Relaxation of a shock in a biased exclusion process with up to 2 particles a site

A particle hops from a site with a to a neighbour with b at rate u(a)v(b) times 16/17 to the right and 1/17 to the left, where u(1…2) = 2, 3 and v(0…1) = 3, 2. Detailed balance makes minus the generator similar to a symmetric H = Σhᵢ on the infinite chain. Bound Δ, the infimum of its positive spectrum over finite changes to the empty chain, the full chain and the kink that is empty on the left and full on the right.

All bounds are rounded outwards (lower ones down, upper ones up). The percentage width comes from the printed bounds, as does the percentage after “at least”, which is rounded down.

By occupations, minus the generator has these nonzero blocks on one bond:
01 10 (and 1 more with this spectrum): [[6,−6], [−96,96]]/17, eigenvalues 0, 6
02 11 20: [[9,−9,0], [−64,68,−4], [0,−144,144]]/17, characteristic polynomial x(289x² − 3757x + 10548), eigenvalues 0, 4.10, 8.90
The largest eigenvalue of any block is at most 89/10. The slowest blocks on two bonds are
001 010 100 (and 1 more with this spectrum): [[6,−6,0], [−96,102,−6], [0,−96,96]]/17, eigenvalues 0, 78/17, 126/17
002 011 020 101 110 200 (and 1 more with this spectrum): [[9,−9,0,0,0,0], [−64,74,−4,−6,0,0], [0,−144,153,0,−9,0], [0,−96,0,102,−6,0], [0,0,−64,−96,164,−4], [0,0,0,0,−144,144]]/17, eigenvalues 0, 3.54, 6.33, 7.52, 9, …
012 021 102 111 120 201 210: [[12,−6,−6,0,0,0,0], [−96,105,0,−9,0,0,0], [−96,0,105,−9,0,0,0], [0,−64,−64,136,−4,−4,0], [0,0,0,−144,150,0,−6], [0,0,0,−144,0,150,−6], [0,0,0,0,−96,−96,192]]/17, eigenvalues 0, 4.94, 105/17, 7.32, 150/17, …

Upper bounds. A lone particle or hole has the band w(1 − (8/17)cos k), with w = 6, so Δ ≤ 54/17. A kink's sector has exactly one zero mode, so by min–max the second level of any truncation is at least Δ. The configurations …0022…, …001122…, …0010122…, …002022…, …0012122… give [[9,−9,0,0,0], [−64,80,−6,−4,−6], [0,−96,114,0,0], [0,−144,0,162,0], [0,−96,0,0,114]]/17, whose lowest level is about 0.0163 and whose second is at most 3.69. A droplet, a few particles in the empty chain or holes in the full one, has no zero mode, so its first level counts. It is taken up to translation, at k = 0. Keeping more and more configurations, and leaving out sectors that repeat a last bound:
sector of | configurations kept | Δ ≤ | seconds, including any abandoned larger truncations
…0022… | 5, 19, 147 | 3.69, 3.00, 2.8948 | 0.8
…00122… | 6, 22, 164 | 5.04, 3.74, 3.34 | 0.7
…00200… | 3, 5, 9, 15, 31 | 6.01, 5.79, 5.76, 5.76, 5.76 | 0.05
…002100… | 8, 19, 53, 134, 526 | 7.29, 7.20, 7.19, 7.19, 7.19 | 1

Lower bounds. Let εₘ be the least nonzero level of m consecutive terms with open ends. Terms more than 1 apart commute, so their products are ≥ 0, and ‖h‖ ≤ 8.9. Squaring the block and adding its translates, as Knabe did, then gives Δ ≥ (mεₘ − 8.9)/(m − 1). Gosset and Mozgunov's weights j(m + 1 − j) on the terms give (28/27)(ε₆ − 267/280) at m = 6. More flexibly, a semidefinite program makes Σᵢⱼhᵢhⱼ/(m − |i − j|) − γΣhᵢ/m + Y⊗1 − 1⊗Y ≥ 0 on the block, where Y acts on the excited states of m − 1 terms, within each class of strings that they connect. Over all translates Y cancels and only distant products are missing, so H² ≥ γH and Δ ≥ γ.
m | largest matrix | εₘ ≥ | particles in it | Knabe | Gosset–Mozgunov | unknowns in Y | γ | seconds
2 | 7 | 3.537 | 2 | none | none | 5 | 2.850 | 0.03
3 | 19 | 3.165 | 4 | 0.2975 | 11/16 | 57 | 2.875 | 0.06
4 | 51 | 3.061 | 4 | 1.11 | 61/40 | 513 | 2.8911 | 0.2
5 | 141 | 2.976 | 6 | 1.495 | 1.86 | 4355 | 2.8919 | 22
6 | 393 | 2.948 | 6 | 1.7576 | 2.06 | – | not run | 0.4

What mattered at m = 4. Each version of that inequality is limited by a worst block state (uncertified), whose products at distance 0, 1, … add up to about the best γ, in units of its energy. With Y = 0 it has 9, 41, 41, 9% of its energy on successive terms (averaged over degenerate states), whereas Y forces equal shares.
version | % of its energy in the leading parts of h, by particles n on the bond | products by distance | γ
Y = 0 | n = 2: 60, n = 1: 20, n = 3: 20 | 4.864, −2.382, 0.007, 0.0001 | 2.48
no products beyond distance 1 | n = 2: 52, n = 1: 24, n = 3: 24 | 5.008, −2.137 | 2.871
full | n = 2: 52, n = 1: 24, n = 3: 24 | 5.018, −2.132, 0.005, 0.0001 | 2.8911

So 2.8919 ≤ Δ ≤ 2.8948, a width of 0.10% of the upper bound. The sector of …0022… therefore has a level at least 8.8% below the lone particle's and hole's bands.